Weighted Anderson clusters for the spin-(½, ½, ½, 5/2) Heisenberg chain with bond pattern J, J, J′, J′

Each cell n ∈ ℤ has spins aₙ, bₙ, cₙ and dₙ of lengths ½, ½, ½ and 5/2 (ħ = 1), and

H = Σₙ [aₙ·bₙ + bₙ·cₙ + 0.5 (cₙ·dₙ + dₙ·aₙ₊₁)].

Bound the ground-state energy per cell, e, by sharing each coupling among its copies in a finite cluster, equally and then optimally.

Gaps and percentage ranges come from the printed, rounded bounds, and the ranges are rounded outwards (lower ends down, upper ends up).

If the translates of K add up to H, then e is at least K's lowest level. All bounds are verified and rounded outwards. On the consecutive sites d₁, a₂, b₂, c₂, d₂ (written d₁…d₂), equal shares give

K = a₂·b₂ + b₂·c₂ + (1/2) (c₂·d₂ + d₁·a₂).

The lowest sectors of K begin at −2.091 for total spin 3/2 (8 multiplets), −2.180 for 5/2 (8), −2.264 for 7/2 (8) and −2.34504 for 9/2 (7). The lowest is a root of 256λ⁴ + 256λ³ − 928λ² − 272λ + 25. So e ≥ −2.346.

On b₁…d₂, equal shares give

K = a₂·b₂ + (1/2) (b₁·c₁ + b₂·c₂ + d₁·a₂) + (1/4) (c₁·d₁ + c₂·d₂).

The lowest sectors of K begin at −2.206 for total spin 3/2 (30 multiplets), −2.257 for 5/2 (32), −2.308 for 7/2 (31) and −2.35901 for 9/2 (26). So e ≥ −2.360.

The lowest multiplet has ⟨b₁·c₁⟩ = −0.48 and ⟨b₂·c₂⟩ = −0.35; ⟨c₁·d₁⟩ = −1.43 and ⟨c₂·d₂⟩ = −1.61. To first order, moving part of a positive coupling to a copy with a higher mean raises the level, though the joint optimum need not follow this for every copy. Optimizing and rounding gives

K = a₂·b₂ + 0.05 b₁·c₁ + 0.95 b₂·c₂ + 0.04 c₁·d₁ + 0.46 c₂·d₂ + 0.5 d₁·a₂.

The lowest sectors of K begin at −2.235 for total spin 5/2, −2.317 for 7/2, −2.3429 for 9/2 and −2.202 for 11/2. So e ≥ −2.3429.

Matrix-product states of bond dimension χ give e ≤ −2.328 (χ = 2), −2.3347 (χ = 4) and −2.3348 (χ = 8 to 48). For 11 of the 21 clusters tried, picked by their results, the table has the lower bound with equal shares, that level's total spin, and the bound with optimized shares. A gap is the distance to −2.3348 as a fraction of |e| ≈ 2.3348.

cluster | spins | states | equal shares | total spin | gap | optimized | gap | time
a₁…a₂ | 5 | 96 | −2.620 | 3/2 | 12% | −2.620 | 12% | 0.01 s
b₁…b₂ | 5 | 96 | −2.401 | 5/2 | 2.8% | −2.401 | 2.8% | 0.01 s
c₁…c₂ | 5 | 96 | −2.620 | 3/2 | 12% | −2.620 | 12% | 0.01 s
d₁…d₂ | 5 | 288 | −2.346 | 9/2 | 0.48% | −2.346 | 0.48% | 0.01 s
c₁…d₂ | 6 | 576 | −2.412 | 4 | 3.3% | −2.3448 | 0.43% | 0.03 s
b₁…d₂ | 7 | 1152 | −2.360 | 9/2 | 1.1% | −2.3429 | 0.35% | 0.07 s
a₁…d₂ | 8 | 2304 | −2.451 | 4 | 5.0% | −2.3425 | 0.33% | 0.1 s
d₁…d₃ | 9 | 13824 | −2.3400 | 13/2 | 0.22% | −2.3396 | 0.21% | 0.2 s
c₁…d₃ | 10 | 27648 | −2.379 | 6 | 1.9% | −2.3393 | 0.19% | 1 s
d₁…a₄ | 10 | 27648 | −2.379 | 6 | 1.9% | −2.3393 | 0.19% | 1 s
a₁…c₃ | 11 | 18432 | −2.484 | 7/2 | 6.4% | −2.3403 | 0.24% | 1 s

So −2.3393 ≤ e ≤ −2.3348. The lower bound comes from the row c₁…d₃, by a separate certificate that is not printed. The cluster a₁…a₂, which cuts d₀·a₁ on the left and a₂·b₂ on the right, leaves an optimized gap of 0.2852, which is 25 times the 0.0112 of d₁…d₂, which cuts c₁·d₁ on the left and d₂·a₃ on the right. On a₁…d₂ optimizing gains 0.1085. With the rest kept equal, reweighting aₙ·bₙ and bₙ·cₙ alone recovers 96% of the unrounded gain; cₙ·dₙ alone, 3% (separate gains need not add up).

On d₁…a₄, the rounded shares below, listed from left to right, prove e ≥ −2.3396. This cluster's −2.3393 in the table above uses the shares before rounding. At the optimum, some state of the lowest level gives all copies of a term one mean. The means are uncertified.

term | copies' means at equal shares | new shares | common mean at the optimum | trial state
aₙ·bₙ | −0.46, −0.47 | 0.41, 0.59 | −0.393 | −0.392
bₙ·cₙ | −0.37, −0.36 | 0.53, 0.47 | −0.391 | −0.392
cₙ·dₙ | −1.57, −1.58 | 0.28, 0.22 | −1.556 | −1.552
dₙ·aₙ₊₁ | −1.43, −1.40, −1.75 | 0.19, 0.31, 0 | −1.554 | −1.552

The classical energy is −1.75, so fluctuations deepen it by 33.4 to 33.7%. Linear spin-wave theory gives −2.3171, above [−2.3393, −2.3348].

With coupling J on cₙ·dₙ and dₙ·aₙ₊₁, the cluster b₁…d₂ has these rounded best shares. The upper bounds use χ ≤ 16.

J | equal-share bound | shares of bₙ·cₙ | cₙ·dₙ | e ≥ | e ≤
0.25 | −1.659 | 0, 1 | 0, 0.25 | −1.6035 | −1.5991
0.75 | −3.149 | 0.25, 0.75 | 0.25, 0.5 | −3.145 | −3.134
1 | −3.975 | 0.52, 0.48 | 0.6, 0.4 | −3.9736 | −3.9641
1.5 | −5.6723 | 0.9, 0.1 | 1.4, 0.1 | −5.6695 | −5.6636